Ground-state energy in 10 dimensions of matter with the exponential repulsion exp(−6r)

Identical classical particles lie in 10 dimensions at mean density 1, with the pair energy v(r) = exp(−6r). Bound e₀, the infimum of the energy per particle e over all periodic configurations, with any cell and any number of particles in it.

Bounds are rounded outwards (lower ones down, upper ones up). Gaps come from the printed bounds, and shares of the slack are rounded so that they add up.

The potential is a mixture of Gaussians, v = ∫ exp(−τr²) dμ with dμ = 3 exp(−9/τ) dτ/√(πτ³). Each is positive and has a positive transform, so it contributes at least the larger of 0 and [(π/τ)⁵ − 1]/2. So split v at τ = π into the narrow part s and the wide part w, with ŵ(k) = ∫₀^π (π/τ)⁵ exp(−π²k²/τ) dμ. Poisson summation gives
e = b + ½ Σ n s(r) + ½ Σ m ŵ(k),
where n is the mean number of partners at distance r, m ≥ 0 is the Bragg intensity at |k| > 0 (1 for each reciprocal vector of a lattice), and transforms use exp(−2πik·x). Both sums are nonnegative, as in Onsager's argument, so e₀ ≥ b = [ŵ(0) − w(0)]/2 ≈ (0.13633 − 0.0166815)/2, which rounds down to 0.0598242.

Crystals, with both sums taken over all shells and their tails bounded:
crystal | first two r (n) | ½ Σ n s | first two k (m) | ½ Σ m ŵ | e, at most
D₁₀⁺ | 1.414 (180), 1.581 (512) | 0.002512 | 1.414 (180), 1.581 (512) | 0.002581 | 0.064918
D₁₀ | 1.32 (180), 1.866 (3380) | 0.0046155 | 1.072 (20), 1.516 (180) | 0.0062045 | 0.070645
D₁₀* | 1.072 (20), 1.516 (180) | 0.006080 | 1.32 (180), 1.866 (3380) | 0.004744 | 0.070649
A₁₀ | 1.254 (110), 1.774 (1980) | 0.005461 | 1.075 (22), 1.442 (110) | 0.006780 | 0.072066
A₁₀* | 1.075 (22), 1.442 (110) | 0.0066409 | 1.254 (110), 1.774 (1980) | 0.0056097 | 0.072075
ℤ¹⁰ | 1 (20), 1.414 (180) | 0.011322 | 1 (20), 1.414 (180) | 0.011490 | 0.082637

The sums can't both be small. For any radial Schwartz function g, Σ n g(r) − Σ m ĝ(k) = ĝ(0) − g(0), so g ≤ s and ĝ ≥ −ŵ give Cohn and Kumar's bound e₀ ≥ b + [ĝ(0) − g(0)]/2. One shell, the same in r and k, satisfies this identity for every cubic in x = πr² times e⁻ˣ if 2x² − 21x + 42 = 0 and n = m = eˣ/((2/5)x − 1). The larger root is x = 7.812, so r = 1.5769 and n = 1162. A cubic can thus gain at most (1162/2)(3.212×10⁻⁶ + 3.296×10⁻⁶), which rounds up to 0.00379. With x = πr² and y = πk², the transform takes x, x², x³ times e⁻ˣ to 5 − y, 30 − 12y + y², 210 − 126y + 21y² − y³ times e⁻ʸ. So
g = (−0.00389 + 0.000224x + 0.000636x² − (6.04×10⁻⁵)x³) e⁻ˣ has
ĝ = (0.003626 − 0.0002456y − 0.0006324y² + (6.04×10⁻⁵)y³) e⁻ʸ.
Interval arithmetic proves both inequalities for this pair, which gains 0.003758: e₀ ≥ 0.0635.

Optimized polynomials, verified in the same way. Gaps are relative to the correlation energy, 0.01160, by which the upper bound undercuts the 0.07652 of uncorrelated particles. The shells (uncertified) are the first with a weight over 0.001 in the relaxed optimum, the cheapest n, m ≥ 0 that obey Poisson's formula to that degree. No configuration need have them.
degree | r (n) | k (m) | lower bound | gap | seconds
3 | 1.577 (1162) | 1.577 (1162) | 0.06360 | 11% | 0.04
7 | 1.521 (723), 2.152 (1.64×10⁴) | 1.521 (723), 2.152 (1.64×10⁴) | 0.064245 | 5.8% | 0.05
11 | 1.509 (649), 2.086 (10338) | 1.509 (649), 2.086 (10338) | 0.064379 | 4.6% | 0.07
19 | 1.505 (626), 2.062 (8640) | 1.505 (626), 2.062 (8640) | 0.064421 | 4.3% | 0.08
31 | 1.505 (624), 2.06 (8465) | 1.505 (624), 2.06 (8465) | 0.064425 | 4.3% | 0.1
So 0.064425 ≤ e₀ ≤ 0.064918.

On the D₁₀⁺ crystal, the slack n (s − g)/2 or m (ŵ + ĝ)/2 of the last g is shared as 31.9% at r = 1.414, 14.1% at r = 1.581, 2.1% at r = 2, 32.0% at k = 1.414, 14.2% at k = 1.581, 2.1% at k = 2 and 3.6% farther out.